Glauber dynamics of the Ising antiferromagnet in a field on the kagome lattice

Every site of the kagome lattice (each site has 4 neighbours) has a spin + or −. A configuration's weight has a factor 3/5 per bond with equal spins and 2 per +. At rate 1 each site is redrawn given the rest. Bound the generator's least nonzero decay rate Δ, for all large periodic systems whose sides are multiples of 6 cells.

All bounds and ranges are rounded outwards (lower limits down, upper ones up). The percentage width comes from the printed bounds.

Dobrushin's bound. A one-site difference between two coupled copies heals at rate 1. It spreads to a neighbour no faster than its influence, the total variation by which it changes that neighbour's law. So Δ ≥ 1 − Σ influence. Throughout, outside neighbours are treated as independent, even if shared or adjacent, which only adds cases. A site's law, as one neighbour (the partner) changes, with one row for each value of its odds:
other neighbours | odds +:− without the partner | P(+) if the partner is +, − | influence (decimals rounded up)
+++ | 54:125 | 162/787, 18/43 | 0.2128
++− | 6:5 | 18/43, 2/3 | 32/129
+−− | 10:3 | 2/3, 50/59 | 32/177
−−− | 250:27 | 50/59, 1250/1331 | 0.0917
Here 1 − (4·32/129) gives Δ ≥ 1/129.

Pairs. Minus the generator is a sum H of projectors hₓ = 1 − (conditional average over site x), which commute unless adjacent, so H² ≥ H + Σ{h,h′} over bonds. Also {h,h′} ≥ −c(h + h′), with c the two sites' maximal correlation given the rest. The largest distinct values:
their odds without each other | joint weights | c²
6:5, 6:5 | [[36,50], [50,25]] | 1600²/(86·75·86·75) = 1024/16641
So the largest c equals the largest influence, and this gains nothing on Dobrushin.

The coefficient of h may depend on the other sites, which h leaves alone. An exact check shows {h,h′} + ah + a′h′ ≥ 0 with these a, listed by the site's odds without its partner, for partner +, −:
54:125 → 0.221, 0.211; 250:27 → 0.083, 0.221; 6:5 → 0.224, 0.279; 10:3 → 0.162, 0.267
Over its bonds, a site's a add up to 4·0.221 = 0.884 amid ++++; 0.211 + 3·0.224 = 0.883 amid +++−; 2·0.279 + 2·0.162 = 0.882 amid ++−−; 0.083 + 3·0.267 = 0.884 amid +−−−; 4·0.221 = 0.884 amid −−−−. The largest possible sum is 0.884, so Δ ≥ 0.116.

Clusters. A semidefinite program shares the products in H² among the bonds and the connected sets of k sites, so that each set's Σb{h,h′} + Σah is ≥ 0 for every boundary. Then Δ ≥ 1 − Σa, summed over the sets that contain a site.
k | shapes | boundary cases | Δ ≥ (each a constant) | Δ ≥ (each a depends on the neighbours) | unknowns in the latter | seconds
2 | 1 | 10 | 0.00774 | 0.119 | 8 | 0.01
3 | 2 | 50 | 0.523 | 0.540 | 37 | 0.06
4 | 2 | 136 | 0.529 | 0.543 | 68 | 0.9
5 | 4 | 517 | 0.538 | 0.552 | 154 | 25
Without the positive products of non-neighbours, k = 5 gives 0.549.

Upper bound. Δ ≤ ⟨H²⟩/⟨H⟩ for any test function. Take Σεₓuₓ, with u = 1, −1 on +, − and ε having phases in multiples of π/3 whose differences have mean cosine −1/2 (averaging over the pattern's symmetric images gives every such bond that mean). With dₓ = hₓuₓ, the ratio is 1 + 2Σ_bonds Re(ε*ε′)⟨dd′⟩/Σ_sites |ε|²⟨d²⟩. Each average lies between its extremes over all boundary conditions of a surrounding patch:
patch | ⟨d²⟩ | ⟨dd′⟩ | Δ ≤
7 sites (0.01 s) | 0.712 to 0.862 | 0.137 to 0.194 | 0.683
10 sites (0.01 s) | 0.736 to 0.852 | 0.146 to 0.189 | 0.658
14 sites (0.02 s) | 0.771 to 0.839 | 0.153 to 0.184 | 0.636
20 sites (0.3 s) | 0.796 to 0.833 | 0.161 to 0.18 | 0.614
Per cell, the last is 1 + (−6·0.161)/(3·0.833). So 0.552 ≤ Δ ≤ 0.614, a width of 10% of the upper bound.